Young-diagram inequalities for an SU(4) strip with three sites and one octagon per cell

For each n ∈ ℤ, the sites aₙ, bₙ and cₙ have four states (colours), P swaps two sites, and

H = Σₙ [P(aₙ, bₙ) + P(aₙ, bₙ₊₁) + P(bₙ, cₙ₊₁) + P(cₙ, aₙ₊₂)].

Bound the ground-state energy per cell, e, in exact rationals.

Bounds are rounded outwards (lower ones down, upper ones up). The gap and percentages come from the printed bounds.

Averaged over n, let x = ⟨P(aₙ, bₙ)⟩, y = ⟨P(aₙ, bₙ₊₁)⟩ and z = ⟨P(bₙ, cₙ₊₁) + P(cₙ, aₙ₊₂)⟩/2, so that e = x + y + 2z. A block here is two groups of sites, with one coupling inside each and one between them. The sum P(A) of all swaps in a group equals Σ(column − row) over the boxes of its Young diagram, which has at most four rows and is written by row lengths. The swaps across are P(A; B) = P(A ∪ B) − P(A) − P(B), and α⊗β → γ gives the diagrams of A, B and A ∪ B. A block's lowest level, averaged over its images under the lattice's symmetries, is a linear inequality on the means, and a linear program combines these.

Single bonds give x ≥ −1, y ≥ −1 and z ≥ −1, so e ≥ −1 − 1 − 2 = −4. Such blocks of three, four, five or six gain nothing in x, y and z alone.

Bring in the uncoupled p = ⟨P(aₙ, aₙ₊₁) + P(bₙ, bₙ₊₁)⟩/2, which must cancel in the end:
- P(a₁, b₁, a₂, b₃, c₃; b₂) is least for [221]⊗[1] → [2211], at −5 + 2 = −3, tied with [311]⊗[1] → [3111], so x + y + z + 2p ≥ −3.
- 2P(b₁, b₂; a₁) − P(b₁, b₂) is least for [11]⊗[1] → [111], at 2(−3 + 1) − (−1) = −3, tied with [2]⊗[1] → [21], so 2x + 2y − p ≥ −3.
Then e = (1/5)(x + y + z + 2p) + (2/5)(2x + 2y − p) + (9/5)z ≥ −3/5 − 6/5 − 9/5 = −18/5 = −3.6. An optimal point is x = −3/5, y = −1, z = −1, p = −1/5.

Bring in the uncoupled q = ⟨P(aₙ, cₙ₊₁) + P(cₙ, bₙ₊₂)⟩/2 and r = ⟨P(aₙ, cₙ₊₂) + P(cₙ, bₙ₊₃)⟩/2, which must cancel in the end:
- 3P(a₁, a₂, c₃; b₂) − P(a₁, a₂, c₃) is least for [111]⊗[1] → [1111], at 3(−6 + 3) − (−3) = −6, tied with [21]⊗[1] → [211] and [3]⊗[1] → [31], so 3x + 3y + 3z − p − q − r ≥ −6.
- P(b₁, a₂, b₂, c₂, c₃; a₁) is least for [221]⊗[1] → [2211], at −5 + 2 = −3, tied with [311]⊗[1] → [3111], so x + y + p + q + r ≥ −3.
Then e = (1/4)(3x + 3y + 3z − p − q − r) + (1/4)(x + y + p + q + r) + (5/4)z ≥ −3/2 − 3/4 − 5/4 = −7/2 = −3.5. An optimal point is x = −1, y = −1/2, z = −1, p = 0, q = −1, r = −1/2.

All two-group blocks of up to six among nine consecutive sites (ordered a₁, b₁, c₁, a₂, …), with 16 unknowns, stay at −7/2. The uncoupled p, q and r were picked with hindsight, by trying subsets of the means in this program's certificate.

From above, take products of antisymmetrized blocks. A swap is −1 inside one, and between blocks its mean is the chance of equal colours. Periods of 1, 2, 3 and 4 cells were searched.
- Single sites, repeated every cell: give colour 1 to a₁, colour 2 to b₁ and colour 3 to c₁. Then x = 0, y = 0 and z = 0, so e ≤ 0.
- Pairs, repeated every four cells: antisymmetrize b₁c₂ in colours {1, 2}, c₁a₃ in colours {1, 2}, a₂b₂ in colours {1, 2}, b₃c₄ in colours {3, 4}, c₃a₅ in colours {3, 4} and a₄b₄ in colours {3, 4}. Then x = (2×0 − 2×1)/4 = −1/2, y = 0 and z = (−4×1 + 4×0)/8 = −1/2, so e ≤ −3/2 = −1.5.
- Up to four sites, repeated every four cells: antisymmetrize b₁c₂ in colours {1, 2}, c₁a₃a₄b₄ in a singlet, a₂b₂b₃c₄ in a singlet and c₃a₅ in colours {3, 4}. Then x = (0 − 2×1 + 1/4)/4 = −7/16, y = (2×1/4 − 2×1)/4 = −3/8 and z = (−4×1 + 4×1/4)/8 = −3/8, so e ≤ −25/16 = −1.5625.

Numerically, weighted clusters of 8 sites certify e ≥ −3.625 (0.2 s for the best cluster tried), and a matrix-product state of bond dimension 32 certifies e ≤ −2.152 (13 s). The gap between the rational bounds −7/2 and −25/16 is 1.938, about 61% of the best upper bound's depth below the infinite-temperature energy of 1.

The matrix-product state has x = −0.723, y = −0.300, z = −0.564, p = 0.138, q = −0.143 and r = 0.188 (uncertified).